Bounds on the strength of the ¹A₁ → ¹B₂ line of 2,1,3-benzothiadiazole

2,1,3-Benzothiadiazole, C₆H₄N₂S, has the SMILES c1ccc2nsnc2c1, whose order numbers its heavy atoms. It is held planar, with these (y, z) in Å and their images under y → −y: C1 (0.72, −1.50), C3 (−1.44, −0.33), C4 (−0.72, 0.90), N5 (−1.24, 2.14), S6 (0, 3.15). Hydrogens lie on the outer bisectors, with C–H = 1.09 Å. Ĥ is the Coulomb Hamiltonian of 8 of its 10 valence π electrons (62 electrons in all are frozen) in 8 orbitals: π₂² π₃² π₄² π₅² of Hartree–Fock (RHF) in cc-pVDZ, and the 4 virtual π combinations closest to the STO-3G space. Its rounded integrals define a finite-basis problem, not the continuum one. Energies are in mEh, with totals counted from E(RHF) = −735.951 Eh. The Fock levels are π₂ −485 (21% each on C1 and C2), π₃ −448 (28% each on N5 and N7), π₄ −342 (34% on S6), π₅ −325 (26% each on C3 and C9), π₆ 109 (21% each on N5 and N7), π₇ 251 (23% each on C1 and C2), π₈ 260 (23% each on C3 and C9) and π₉ 450 (18% each on C4 and C8). Percentages are uncertified weights of orbitals on atoms and, below, of vectors in excitations i → a of the RHF determinant (only the largest are listed). The active orbitals are then relaxed to minimize the mean energy of the two states below (CASSCF), and keep their names.

ψ₀ is the lowest of 900 ¹A₁ states and ψ₁ the lowest of 864 ¹B₂ states (in C₂v), ω above it. Bound T = |⟨ψ₁|Σy|ψ₀⟩|, with the sum over electrons, in bohr, and this component's oscillator strength f = ⅔ωT² (ω in Eh), given sharp floors under the next level of each symmetry. The trial pairs φ₀, φ₁ start from the determinant with RHF's occupations and its best combination of single excitations (rank 0/1), and are improved by configuration interaction up to the given excitation ranks. Bounds are rounded outwards. Widths are taken from the printed bounds; other table entries, intermediate steps and diagnostics use unrounded values.

As an exception, the bounds on f come from the printed ones on T and ω. The sines s₀ and s₁ and the margin e are rounded up, and the percentage after “at least” down.

ψ₁ is 60% π₅ → π₆, 13% π₄ π₅ → π₆² and 5.4% π₃ → π₆. The second levels, rounded down and proved by untimed Cholesky factorizations, are β = 103 for ¹A₁ (51% π₄ → π₆) and 190 for ¹B₂ (24% π₃ → π₆). Filling the highest eigenvalues of y in these orbitals, 2.71, 1.82, 1.41 and 0.82, with 8 electrons gives ‖Σy‖ ≤ 13.6.

A trial state with mean energy E and spread σ is within an angle tan θ ≤ σ/(β − E) of its target; call the resulting sines s₀ and s₁. Let t = |⟨φ₁|Σy|φ₀⟩|, and let Δ_j = √(‖Σy φ_j‖² − t²) be the size of whatever else the operator makes of φ_j. Splitting each ψ along and across its φ, Cauchy–Schwarz puts T within e = s₁Δ₀ + s₀Δ₁ + s₀s₁‖Σy‖ of t cos θ₀ cos θ₁.

At rank 5/6, tan θ₀ ≤ 17.16/(103 + 87.04) and tan θ₁ ≤ 1.444/(190 − 107.53), so s₀ = 0.0900 and s₁ = 0.0176. There t = 0.6637, Δ₀ = 2.36 (27% π₃ → π₈ and 25% π₄ → π₇) and Δ₁ = 2.70 (17% π₅² → π₆² and 16% π₂ → π₆). So e = 0.0176×2.36 + 0.0900×2.70 + 0.0900×0.0176×13.6 ≈ 0.31, and T lies between 0.9958×0.6637 − e and 0.6637 + e, in [0.35, 0.97]. Temple's corrections σ²/(β − E) are 1.55 and 0.0253, which put ω in [194.5, 196.2] about E₁ − E₀ = 194.57.
trial pair | dimensions | ms | t | Δ₀ | Δ₁ | s₀ | s₁ | T | ω | f
rank 0/1 | 1/8 | 0.3 | 1.293 | 2.80 | 3.41 | no bound, as E > β | – | – | – | –
rank 2/3 | 81/280 | 5 | 0.7203 | 2.45 | 2.78 | 0.462 | 0.738 | [0, 8.5] | [104, 244] | [0, 12]
rank 3/4 | 289/584 | 26 | 0.6897 | 2.43 | 2.70 | 0.434 | 0.346 | [0, 4.8] | [177, 232] | [0, 3.6]
rank 4/5 | 611/792 | 80 | 0.6641 | 2.36 | 2.70 | 0.107 | 0.117 | [0, 1.4] | [193.4, 196.8] | [0, 0.26]
rank 5/6 | 819/856 | 130 | 0.6637 | 2.36 | 2.70 | 0.0900 | 0.0176 | [0.35, 0.97] | [194.5, 196.2] | [0.01, 0.13]
rank 6/7 | 891/864 | 140 | 0.6630 | 2.36 | 2.70 | 0.00984 | <10⁻⁷ | [0.636, 0.690] | [194.717, 194.736] | [0.0525, 0.0619]

At rank 5/6, 79% of e comes from the lower state's angle alone; the upper state is 82 below its β, and the lower one 190. At rank 6/7, where one trial state is all but exact, T's interval, of first order in the errors, is 8.1% of its middle wide, while ω's, of second order, is 0.0098%. This space has no diffuse or outer correlating orbitals, so the real line can lie far from the model's. The starting pair gives f = 0.233, at least 276% too high.